A ground-state mean from energy bounds: the transverse-field Ising model on an infinite chain of corner-sharing tetrahedra

Each site has a spin ½ with Pauli matrices X, Y, Z, and a string is a product of these. H is the sum of h over all shifts of the site numbers by multiples of 3. Its ground-state energy is e₀ for each copy of h. Enclose ⟨O⟩ in any ground state that those shifts leave unchanged, for
  (a) h = −2Z₁Z₂ − 2Z₁Z₃ − Z₁Z₄ − 2Z₂Z₃ − 2Z₂Z₄ − 2Z₃Z₄ − 2X₁ − 2X₂ − 2X₃
    O = X₂
  (b) h = −Z₁Z₂ − Z₁Z₃ − 3Z₁Z₄ − 3Z₂Z₃ − Z₂Z₄ − Z₃Z₄ − 2X₁ − X₂ − X₃
    O = X₁

Bounds are rounded outwards (lower ones down, upper ones up). Percentages come from the rounded numbers as printed.

(a) For an upper bound, take these blocks side by side (unnormalized, with Z = 1 on ↑), repeated every three sites:
  7|↑⟩ + |↓⟩ on site 1, with ⟨X₁⟩ = 7/25, ⟨Z₁⟩ = 24/25
  6|↑⟩ + |↓⟩ on site 2, with ⟨X₂⟩ = 12/37, ⟨Z₂⟩ = 35/37
  6|↑⟩ + |↓⟩ on site 3, with ⟨X₃⟩ = 12/37, ⟨Z₃⟩ = 35/37
A term's mean is the product of its parts' means in the blocks. This gives ⟨h⟩ = −2·(24/25)·(35/37) − 2·(24/25)·(35/37) − (24/25)·(24/25) − 2·(35/37)·(35/37) − 2·(35/37)·(24/25) − 2·(35/37)·(24/25) − 2·(7/25) − 2·(12/37) − 2·(12/37) ≤ −11.8333.

From here on, consider only states that H's shifts leave unchanged, so that a string and its shifts have the same mean. If K = h + λO has ⟨K⟩ ≥ L in every such state, then in a ground state λ⟨O⟩ is at least L minus the trial energy.

For λ = 2, K = −2Z₁Z₂ − 2Z₁Z₃ − Z₁Z₄ − 2Z₂Z₃ − 2Z₂Z₄ − 2Z₃Z₄ − 2X₁ − 2X₃. On any set of mutually anticommuting strings P, Σ⟨P⟩² ≤ 1, because the operator Σ⟨P⟩P has the mean Σ⟨P⟩² and squares to that same number. These inequalities can be added with weights. The weighted sets
  2 × {Z₁Z₂, X₁}
  1 × {Z₁Z₃, X₁}
  1 × {Z₁Z₃, X₃}
  2 × {Z₂Z₃, X₃}
  1 × {Z₁Z₄, X₁}
  2 × {Z₂Z₄, X₄}
  2 × {Z₃Z₄, X₃}
add up to 2⟨Z₁Z₂⟩² + 2⟨Z₁Z₃⟩² + ⟨Z₁Z₄⟩² + 2⟨Z₂Z₃⟩² + 2⟨Z₂Z₄⟩² + 2⟨Z₃Z₄⟩² + 6⟨X₁⟩² + 5⟨X₃⟩² ≤ 11. By Cauchy–Schwarz, with each squared coupling divided by its coefficient in that sum,
  ⟨K⟩² ≤ 11·(4/2 + 4/2 + 1 + 4/2 + 4/2 + 4/2 + 4/6 + 4/5) = 2057/15,
so ⟨O⟩ ≥ (−√(2057/15) + 11.8333)/2 ≥ 0.061.

For λ = −4, K = −2Z₁Z₂ − 2Z₁Z₃ − Z₁Z₄ − 2Z₂Z₃ − 2Z₂Z₄ − 2Z₃Z₄ − 2X₁ − 6X₂ − 2X₃. The weighted sets
  4 × {Z₁Z₂, X₂}
  3 × {Z₁Z₃, X₁}
  1 × {Z₁Z₃, X₃}
  4 × {Z₂Z₃, X₂}
  2 × {Z₁Z₄, X₁}
  4 × {Z₂Z₄, X₂}
  4 × {Z₃Z₄, X₃}
add up to 4⟨Z₁Z₂⟩² + 4⟨Z₁Z₃⟩² + 2⟨Z₁Z₄⟩² + 4⟨Z₂Z₃⟩² + 4⟨Z₂Z₄⟩² + 4⟨Z₃Z₄⟩² + 5⟨X₁⟩² + 12⟨X₂⟩² + 5⟨X₃⟩² ≤ 22. By Cauchy–Schwarz,
  ⟨K⟩² ≤ 22·(4/4 + 4/4 + 1/2 + 4/4 + 4/4 + 4/4 + 4/5 + 36/12 + 4/5) = 1111/5,
so ⟨O⟩ ≤ (√(1111/5) − 11.8333)/4 ≤ 0.769.

Hence 0.061 ≤ ⟨O⟩ ≤ 0.769, which is 35% of [−1, 1]. Numerically (uncertified, on a ring of 12 sites) ⟨O⟩ ≈ 0.330.

(b) For an upper bound, start from the uniform mixture with Z₁Z₂ = Z₂Z₃ = Z₁Z₄ = 1, repeated every three sites. With c = cos θ and s = sin θ, U = exp(iθG/2) has U†PU = cP + i·sPG if P anticommutes with G. Apply U, with all its repeats, in turn for
  G = Y₁Z₂, c₁ = 40/41, s₁ = −9/41
  G = Z₂Y₃, c₂ = 40/41, s₂ = −9/41
  G = Y₂Z₃, c₃ = 40/41, s₃ = −9/41
Only products of the fixed strings have nonzero means in the starting state, so ⟨Z₁Z₂⟩ = ⟨Z₂Z₄⟩ = c₁c₃ = 1600/1681, ⟨Z₁Z₃⟩ = ⟨Z₃Z₄⟩ = c₁c₂ = 1600/1681, ⟨Z₁Z₄⟩ = c₁² = 1600/1681, ⟨Z₂Z₃⟩ = c₂c₃ = 1600/1681, ⟨X₁⟩ = −s₁ = 9/41, ⟨X₂⟩ = −c₂s₃ = 360/1681, ⟨X₃⟩ = −s₂c₃ = 360/1681. This gives ⟨h⟩ = −1600/1681 − 1600/1681 − 3·(1600/1681) − 3·(1600/1681) − 1600/1681 − 1600/1681 − 2·(9/41) − 360/1681 − 360/1681 ≤ −10.3854.

For λ = 2, K = −Z₁Z₂ − Z₁Z₃ − 3Z₁Z₄ − 3Z₂Z₃ − Z₂Z₄ − Z₃Z₄ − X₂ − X₃. The weighted sets
  2 × {Z₁Z₂, X₂}
  2 × {Z₁Z₃, X₃}
  3 × {Z₂Z₃, X₂}
  3 × {Z₂Z₃, X₃}
  6 × {Z₁Z₄}
  2 × {Z₂Z₄, X₂}
  2 × {Z₃Z₄, X₃}
add up to 2⟨Z₁Z₂⟩² + 2⟨Z₁Z₃⟩² + 6⟨Z₁Z₄⟩² + 6⟨Z₂Z₃⟩² + 2⟨Z₂Z₄⟩² + 2⟨Z₃Z₄⟩² + 7⟨X₂⟩² + 7⟨X₃⟩² ≤ 20. By Cauchy–Schwarz,
  ⟨K⟩² ≤ 20·(1/2 + 1/2 + 9/6 + 9/6 + 1/2 + 1/2 + 1/7 + 1/7) = 740/7,
so ⟨O⟩ ≥ (−√(740/7) + 10.3854)/2 ≥ 0.051.

For λ = −3, K = −Z₁Z₂ − Z₁Z₃ − 3Z₁Z₄ − 3Z₂Z₃ − Z₂Z₄ − Z₃Z₄ − 5X₁ − X₂ − X₃. The weighted sets
  2 × {Z₁Z₂, X₁}
  2 × {Z₁Z₃, X₁}
  3 × {Z₂Z₃, X₂}
  3 × {Z₂Z₃, X₃}
  6 × {Z₁Z₄, X₁}
  2 × {Z₂Z₄, X₄}
  2 × {Z₃Z₄, X₄}
add up to 2⟨Z₁Z₂⟩² + 2⟨Z₁Z₃⟩² + 6⟨Z₁Z₄⟩² + 6⟨Z₂Z₃⟩² + 2⟨Z₂Z₄⟩² + 2⟨Z₃Z₄⟩² + 14⟨X₁⟩² + 3⟨X₂⟩² + 3⟨X₃⟩² ≤ 20. By Cauchy–Schwarz,
  ⟨K⟩² ≤ 20·(1/2 + 1/2 + 9/6 + 9/6 + 1/2 + 1/2 + 25/14 + 1/3 + 1/3) = 3130/21,
so ⟨O⟩ ≤ (√(3130/21) − 10.3854)/3 ≤ 0.608.

Hence 0.051 ≤ ⟨O⟩ ≤ 0.608, which is 28% of [−1, 1]. Numerically ⟨O⟩ ≈ 0.201.